Ising triangular-lattice fragment of four spins with a mode that reaches three spins

With Pauli matrices X, Y, Z, and no cut-off on the quanta, whose energy is the unit,
H = h + a†a + gV(a + a†), g = 0.3,
h = 0.5(X₁ + X₂ + X₃ + X₄) + 0.5(Z₁Z₂ + Z₂Z₃ + Z₂Z₄ + Z₃Z₄),
V = Z₁ + Z₃ + Z₄.
Enclose the lowest energy E.

Bounds are rounded outwards (lower ones down, upper ones up). Gaps come from the printed numbers.

h has the lowest level −2.359. With |A|² = A†A, dropping |a + gV|² leaves h − 0.09V² ≥ −2.716, where
V² = 3 + 2(Z₁Z₃ + Z₁Z₄ + Z₃Z₄).
The bound ignores the commutators
C = [h, V] = −i(Y₁ + Y₃ + Y₄),
D = [V, C] = −2(X₁ + X₃ + X₄),
C†C = 3 + 2(Y₁Y₃ + Y₁Y₄ + Y₃Y₄).

Eigenstates have ⟨[H, Va]⟩ = ⟨(C − V)a − gV²⟩ = 0. Adding cg times this and its adjoint turns the square into |a + g(1 − c)V − gcC|², and leaves h − g²[(1 + c²)V² − c(1 − c)D + c²C†C]. Its lowest level, a lower bound on E for any c, is at least −2.682 at c = 0.1, −2.674 at 0.15, −2.672 at 0.2, −2.675 at 0.25 and −2.684 at 0.3 (near the best of eleven values tried, 10 ms in all). For c = 0.2 the operator is
h − 0.0936V² + 0.0144D − 0.0036C†C = −0.2916 + 0.4712(X₁ + X₃ + X₄) + 0.5X₂ + 0.5(Z₁Z₂ + Z₂Z₃ + Z₂Z₄) − 0.0072(Y₁Y₃ + Y₁Y₄ + Y₃Y₄) − 0.1872(Z₁Z₃ + Z₁Z₄) + 0.3128Z₃Z₄.

The adiabatic bound works with the coordinate q = (a + a†)/2 instead. The zero-point energy of an oscillator of frequency κ gives a†a ≥ (1 − κ²)q² − (1 − κ)/2, and what is left can be minimized at each q. The lowest level of h + 0.6qV is concave in q, so it lies above its chords, and its slope is at most 1.8 in size. At q = 0, ±0.2, …, ±1.2 it is at least −2.359, −2.428, −2.597, −2.822, −3.081, −3.364, −3.664. With κ = 0.4 the worst piece is −1.949 − 1.415q + 0.84q² − 0.3, at q ≈ 0.842, so E ≥ −2.845. A finer and wider grid gives −2.844 at κ = 0.4, and a coherent state at q = 0.6 gives E ≤ −2.461.

Ritz gives −2.527 with 1 quantum, −2.579 with 2 and −2.59716 with 4. From below, E ≥ x if every 16×16 pivot Fₙ = h + n − x − (n + 1)g²VFₙ₊₁⁻¹V is positive, where a completed square shows Fₙ ≥ n/2 for large n. With that and Ritz at 16 quanta, E is in [−2.5977907, −2.5977906] (60 ms). Relative to the shift from h's level (≈ 0.239) the gaps are 49% (square), 31% (commutator) and 103% (adiabatic).

uncertified means | h | V² | D | C†C
lowest level at c = 0 | −2.28 | 4.84 | 5.00 | 2.57
at c = 0.2 | −2.26 | 5.02 | 4.89 | 2.53
Ritz state, with ⟨a†a⟩ ≈ 0.27 | −2.19 | 4.94 | 4.62 | 3.12

As g varies, with the lower bounds on the left:
g | square | commutator (c) | adiabatic (κ) | E | coherent state
0.075 | −2.377 | −2.374 (0.2) | −2.389 (0.94) | [−2.370, −2.369] | −2.358
0.15 | −2.435 | −2.421 (0.2) | −2.474 (0.8) | [−2.404, −2.403] | −2.358
0.225 | −2.541 | −2.513 (0.2) | −2.620 (0.6) | [−2.473, −2.472] | −2.358
0.3 | −2.716 | −2.672 (0.2) | −2.844 (0.4) | [−2.598, −2.597] | −2.461
0.45 | −3.385 | −3.336 (0.15) | −3.649 (0.15) | [−3.231, −3.230] | −3.187
0.6 | −4.597 | −4.566 (0.1) | −4.968 (0.1) | [−4.498, −4.497] | −4.484